Lowest level of a polyomino of 16 squares with free and attractive walls

· · · A ·
B C D E ·
F G H I ·
J K L M N
· · O P ·

In the union of these 16 unit squares, a particle has the energy ∫|∇ψ|² + ∮αψ², so that ∂ψ/∂n + αψ = 0 on the boundary. Here α = −1 along the bottom of JK, the left of A and the bottom of N; and α = 0 (free, or Neumann) on every other wall. Bound the lowest eigenvalue λ, in the continuum. How does λ respond to a change of one wall?

Bounds are rounded outwards (lower ones down, upper ones up). Gaps come from the printed bounds.

A constant ψ gives λ ≤ (−1×4)/16 = −1/4. Along a straight run of squares, the energy per unit probability is at least the lowest level of an interval with the same length and end coefficients.

direction | runs | length | α at the ends | level ≥
along x | A | 1 | −1, 0 | −1.440
along x | BCDE, FGHI | 4 | 0, 0 | 0
along x | JKLMN | 5 | 0, 0 | 0
along x | OP | 2 | 0, 0 | 0
along y | AEIMP | 5 | 0, 0 | 0
along y | BFJ, CGK | 3 | −1, 0 | −1.010
along y | DHLO | 4 | 0, 0 | 0
along y | N | 1 | −1, 0 | −1.440

No square's two runs are cheaper than A's, so slicing gives λ ≥ −1.44.

From above, try a piecewise bilinear ψ with these corner values:

 ·  ·  ·  5  2  ·
 2  2  2  3  2  ·
 3  3  2  2  2  ·
 7  6  4  2  2  3
19 16  6  2  3  5
 ·  ·  3  3  2  ·

Summed over A to P, ∫|∇ψ|² = (34 + 6 + 4 + 4 + 4 + 76 + 52 + 16 + 0 + 754 + 496 + 64 + 4 + 28 + 46 + 4)/6 = 796/3 and ∫ψ² = (340 + 228 + 184 + 184 + 184 + 850 + 532 + 232 + 144 + 5560 + 2536 + 472 + 184 + 394 + 460 + 226)/36 = 6355/18. The integral of ψ² is 469 where α = −1. So λ ≤ −3666/6355 ≤ −0.5768.

Hersch's method gives each shared edge its own number p, and adds p∫ψ² over that edge to the energy on one side and −p∫ψ² on the other, which changes nothing in total. Each square then separates into intervals with these Robin coefficients at their ends (α at walls), and λ is at least the lowest square's level. The table gives each interval's two coefficients and its ground state, with rounded constants and coordinates measured within the square, and adds up the exact levels, each rounded down.

square | x ends: ground state | y ends: ground state | level ≥
A | (−1, 0): cosh(1.20(1−x)) | (0.95, 0): cos(0.844(1−y)) | −1.440 + 0.712 = −0.728
B | (0, 0.09): cos(0.296x) | (−0.64, 0): cosh(0.896(1−y)) | 0.087 − 0.803 = −0.716
C | (−0.09, −0.03): cosh(0.349(1−x) − 0.086) | (−0.5, 0): cosh(0.772(1−y)) | −0.123 − 0.596 = −0.719
D | (0.03, −0.56): cosh(0.811x + 0.037) | (−0.06, 0): cosh(0.247(1−y)) | −0.659 − 0.062 = −0.721
E | (0.56, 0): cos(0.685(1−x)) | (0.26, −0.95): cosh(1.09y + 0.24) | 0.469 − 1.192 = −0.723
F | (0, 0.27): cos(0.497x) | (−0.93, 0.64): cosh(0.987(1−y) + 0.77) | 0.247 − 0.974 = −0.727
G | (−0.27, 0.29): sinh(0.241(1−x) + 1.2) | (−0.74, 0.5): cosh(0.813(1−y) + 0.72) | −0.058 − 0.661 = −0.719
H | (−0.29, 0.1): cosh(0.483(1−x) + 0.21) | (−0.46, 0.06): cosh(0.701(1−y) + 0.086) | −0.234 − 0.492 = −0.726
I | (−0.1, 0): cosh(0.322(1−x)) | (−0.33, −0.26): cosh(0.788(1−y) − 0.34) | −0.104 − 0.622 = −0.726
J | (0, 0.33): cos(0.545x) | (−1, 0.93): cosh(1.01(1−y) + 1.6) | 0.296 − 1.023 = −0.727
K | (−0.33, 1.19): sin(0.601(1−x) + 0.47) | (−1, 0.74): cosh(1.04(1−y) + 0.89) | 0.361 − 1.089 = −0.728
L | (−1.19, 0.18): cosh(1.33(1−x) + 0.14) | (0.68, 0.46): cos(1.02y − 0.59) | −1.757 + 1.031 = −0.726
M | (−0.18, −0.95): cosh(1.21x − 0.15) | (0.47, 0.33): cos(0.863y − 0.50) | −1.463 + 0.745 = −0.718
N | (0.95, 0): cos(0.844(1−x)) | (−1, 0): cosh(1.20(1−y)) | 0.712 − 1.440 = −0.728
O | (0, 0.16): cos(0.390x) | (0, −0.68): cosh(0.930y) | 0.151 − 0.866 = −0.715
P | (−0.16, 0): cosh(0.411(1−x)) | (0, −0.47): cosh(0.744y) | −0.169 − 0.554 = −0.723

Hence λ ≥ −0.728, set by A, K and N. Subdividing tightens this. Each row below uses the optimal p on its grid for the lower bound, and Rayleigh–Ritz with piecewise biquadratic functions for the upper one. Graded parts grow as 1:3:5:… from both ends.

parts per side | numbers p | functions | lower | upper | gap/(−upper) | time
1 | 22 | 85 | −0.725 | −0.680 | 6.6% | 8 ms
2 equal | 108 | 297 | −0.706 | −0.686 | 2.9% | 20 ms
4 graded | 472 | 1105 | −0.6950 | −0.6899 | 0.74% | 50 ms
8 graded | 1968 | 4257 | −0.6918 | −0.6904 | 0.20% | 0.1 s
16 graded | 8032 | 16705 | −0.69088 | −0.69053 | 0.051% | 0.9 s

With a single wall changed, the same two methods give these enclosures of λ, for seven of the twelve walls.

wall | α | lower | upper
left of A | −1 → 0 | −0.6799 | −0.6793
bottom of N | −1 → 0 | −0.6763 | −0.6756
bottom of JK | −1 → 0 | −0.5524 | −0.5507
top of N | 0 → ∞ | −0.6736 | −0.6727
left of BFJ | 0 → ∞ | −0.5552 | −0.5535
left of O | 0 → ∞ | −0.6267 | −0.6184
right of N | 0 → ∞ | −0.6756 | −0.6749